Critical couplings of two, three and many bosons with the attraction (1/r)e^(−r) + r·e^(−4r)

In the 3D continuum (ħ = 1), N bosons have H = Σ pᵢ²/2 − gΣ v(rᵢⱼ), with v = (1/r)e^(−r) + r·e^(−4r). Let g(N) be the infimum of the g at which H takes negative values. Bound g(3), and compare with g(2).

Final and intermediate bounds are rounded outwards (lower ones down, upper ones up), with the terms of ⟨v⟩ rounded down and the closing ranges of g inwards. Gaps come from the printed bounds.

1. Reduction to a pair. Since Σ pᵢ² ≥ Σ (pᵢ − pⱼ)²/N, H is at least 2/N of a sum of two-body Hamiltonians with coupling Ng/2. So g(N) ≥ 2g(2)/N. As v ≥ 0, by Birman and Schwinger 1/g(2) is the largest eigenvalue of the s-wave kernel K = √v(r)·min(r, r′)·√v(r′) on r > 0. No eigenvalue is negative, so the largest lies between tr K²/tr K and √(tr K²) ≤ tr K.

2. The trace. tr K = ∫rv dr = 1 + 1/32 = 33/32, so g(2) ≥ 0.9696 and g(3) ≥ 2·0.9696/3 ≥ 0.646.

3. The trace of the square. tr K² = 2∫vI dr, where I = ∫₀ʳ s²v ds = 131/128 − (1 + r)e^(−r) − (3/128 + 3r/32 + 3r²/16 + r³/4)e^(−4r). The 1/r terms give ∫Σ c·e^(−ar)dr/r = −Σ c ln a, as Σc = 0. Collecting equal exponents, tr K² = 2(−1/2 + 131/2048 − 0.08625 − 39/32768 + ln(2) + (3/128)·ln(5)) ≈ 0.41479. So 1.552 ≤ 1/√(tr K²) ≤ g(2) ≤ tr K/tr K² ≤ 2.487, and g(3) ≥ 2·1.552/3 = 388/375 ≥ 1.034.

4. Three bosons. In exp(−(3/8)(r₁₂ + r₁₃ + r₂₃)), integrating out the third particle gives r₁₂ the density (27r²/56 + 81r³/224 + 81r⁴/896)e^(−3r/2), so ⟨v⟩ ≥ 0.07714 + 0.04628 + 0.01388 + 0.00316 + 0.00172 + 0.00039 = 0.14257. By parts, the kinetic energy for each pair is (3/8)⟨1/r⟩ = 45/224, and ⟨H⟩ < 0 once g⟨v⟩ exceeds it. So g(3) ≤ (45/224)/0.14257 ≤ 1.410.

5. Many bosons. With all in e^(−r), r₁₂ has the density (r²/2 + r³ + 2r⁴/3)e^(−2r), so ⟨v⟩ ≥ 0.05555 + 0.07407 + 0.04938 + 0.00231 + 0.00308 + 0.00171 = 0.1861. The relative kinetic energy is (1/2)(N − 1), against gN(N − 1)⟨v⟩/2. So N·g(N) ≤ 1/0.1861 ≤ 5.374, while step 1 gives N·g(N) ≥ 3.104.

Result: 1.034 ≤ g(3) ≤ 1.410. Relative to the lower bound on g(2), 1.552, the gaps are 49.2% (trace) and 24.2% (trace of the square). For 1.410 < g < 1.552, three bind and two don't. For 0.896 < g < 1.034, six have negative energy and three don't. Numerically g(2) ≈ 1.619 (uncertified).

Second case. N bosons have H = Σ pᵢ²/2 − gΣ v(rᵢⱼ), with v = (1/r)e^(−r) + 8r·e^(−4r).

1. Reduction to a pair. As in the last case.

2. The trace. tr K = ∫rv dr = 1 + 1/4 = 5/4, so g(2) ≥ 0.8 and g(3) ≥ 2·0.8/3 = 8/15 ≥ 0.533.

3. The trace of the square. tr K² = 2∫vI dr, where I = ∫₀ʳ s²v ds = 19/16 − (1 + r)e^(−r) − (3/16 + 3r/4 + 3r²/2 + 2r³)e^(−4r). Collecting equal exponents, tr K² = 2(−1/2 + 19/32 − 0.69 − 39/512 + ln(2) + (3/16)·ln(5)) ≈ 0.64499. So 1.245 ≤ 1/√(tr K²) ≤ g(2) ≤ tr K/tr K² ≤ 1.939, and g(3) ≥ 2·1.245/3 = 0.83.

4. Three bosons. In exp(−0.4(r₁₂ + r₁₃ + r₂₃)), integrating out the third particle gives r₁₂ the density (512r²/875 + 2048r³/4375 + 8192r⁴/65625)e^(−1.6r), so ⟨v⟩ ≥ 0.08655 + 0.05326 + 0.01638 + 0.02855 + 0.01631 + 0.00388 = 0.20493. By parts, the kinetic energy for each pair is 0.4⟨1/r⟩ = 8/35, and ⟨H⟩ < 0 once g⟨v⟩ exceeds it. So g(3) ≤ (8/35)/0.20493 ≤ 1.116.

5. Many bosons. With all in e^(−r), r₁₂ has the density (r²/2 + r³ + 2r⁴/3)e^(−2r), so ⟨v⟩ ≥ 0.05555 + 0.07407 + 0.04938 + 0.01851 + 0.02469 + 0.01371 = 0.23591. The relative kinetic energy is (1/2)(N − 1), against gN(N − 1)⟨v⟩/2. So N·g(N) ≤ 1/0.23591 ≤ 4.239, while step 1 gives N·g(N) ≥ 2.49.

Result: 0.83 ≤ g(3) ≤ 1.116. Relative to the lower bound on g(2), 1.245, the gaps are 46.8% (trace) and 23.0% (trace of the square). For 1.116 < g < 1.245, three bind and two don't. For 0.707 < g < 0.83, six have negative energy and three don't. Numerically g(2) ≈ 1.289 (uncertified).

Third case. N bosons have H = Σ pᵢ²/2 − gΣ v(rᵢⱼ), with v = (1/r)e^(−r) + 48r·e^(−4r).

1. Reduction to a pair. As in the last case.

2. The trace. tr K = ∫rv dr = 1 + 3/2 = 5/2, so g(2) ≥ 0.4 and g(3) ≥ 2·0.4/3 = 4/15 ≥ 0.2666.

3. The trace of the square. tr K² = 2∫vI dr, where I = ∫₀ʳ s²v ds = 17/8 − (1 + r)e^(−r) − (9/8 + 9r/2 + 9r² + 12r³)e^(−4r). Collecting equal exponents, tr K² = 2(−1/2 + 51/8 − 4.14 − 351/128 + ln(2) + (9/8)·ln(5)) ≈ 2.9932. So 0.5780 ≤ 1/√(tr K²) ≤ g(2) ≤ tr K/tr K² ≤ 0.8353, and g(3) ≥ 2·0.5780/3 = 289/750 ≥ 0.3853.

4. Three bosons. In exp(−(1/2)(r₁₂ + r₁₃ + r₂₃)), integrating out the third particle gives r₁₂ the density (8r²/7 + 8r³/7 + 8r⁴/21)e^(−2r), so ⟨v⟩ ≥ 0.12698 + 0.08465 + 0.02821 + 0.25396 + 0.16931 + 0.04703 = 0.71014. By parts, the kinetic energy for each pair is (1/2)⟨1/r⟩ = 5/14, and ⟨H⟩ < 0 once g⟨v⟩ exceeds it. So g(3) ≤ (5/14)/0.71014 ≤ 0.5030.

5. Many bosons. With all in e^(−5r/4), r₁₂ has the density (125r²/128 + 625r³/256 + 3125r⁴/1536)e^(−5r/2), so ⟨v⟩ ≥ 0.07971 + 0.11388 + 0.08134 + 0.15755 + 0.24239 + 0.15538 = 0.83025. The relative kinetic energy is (25/32)(N − 1), against gN(N − 1)⟨v⟩/2. So N·g(N) ≤ (25/16)/0.83025 ≤ 1.882, while step 1 gives N·g(N) ≥ 1.156.

Result: 0.3853 ≤ g(3) ≤ 0.5030. Relative to the lower bound on g(2), 0.5780, the gaps are 40.9% (trace) and 20.4% (trace of the square). For 0.5030 < g < 0.5780, three bind and two don't. For 0.3764 < g < 0.3853, five have negative energy and three don't. Numerically g(2) ≈ 0.5911 (uncertified).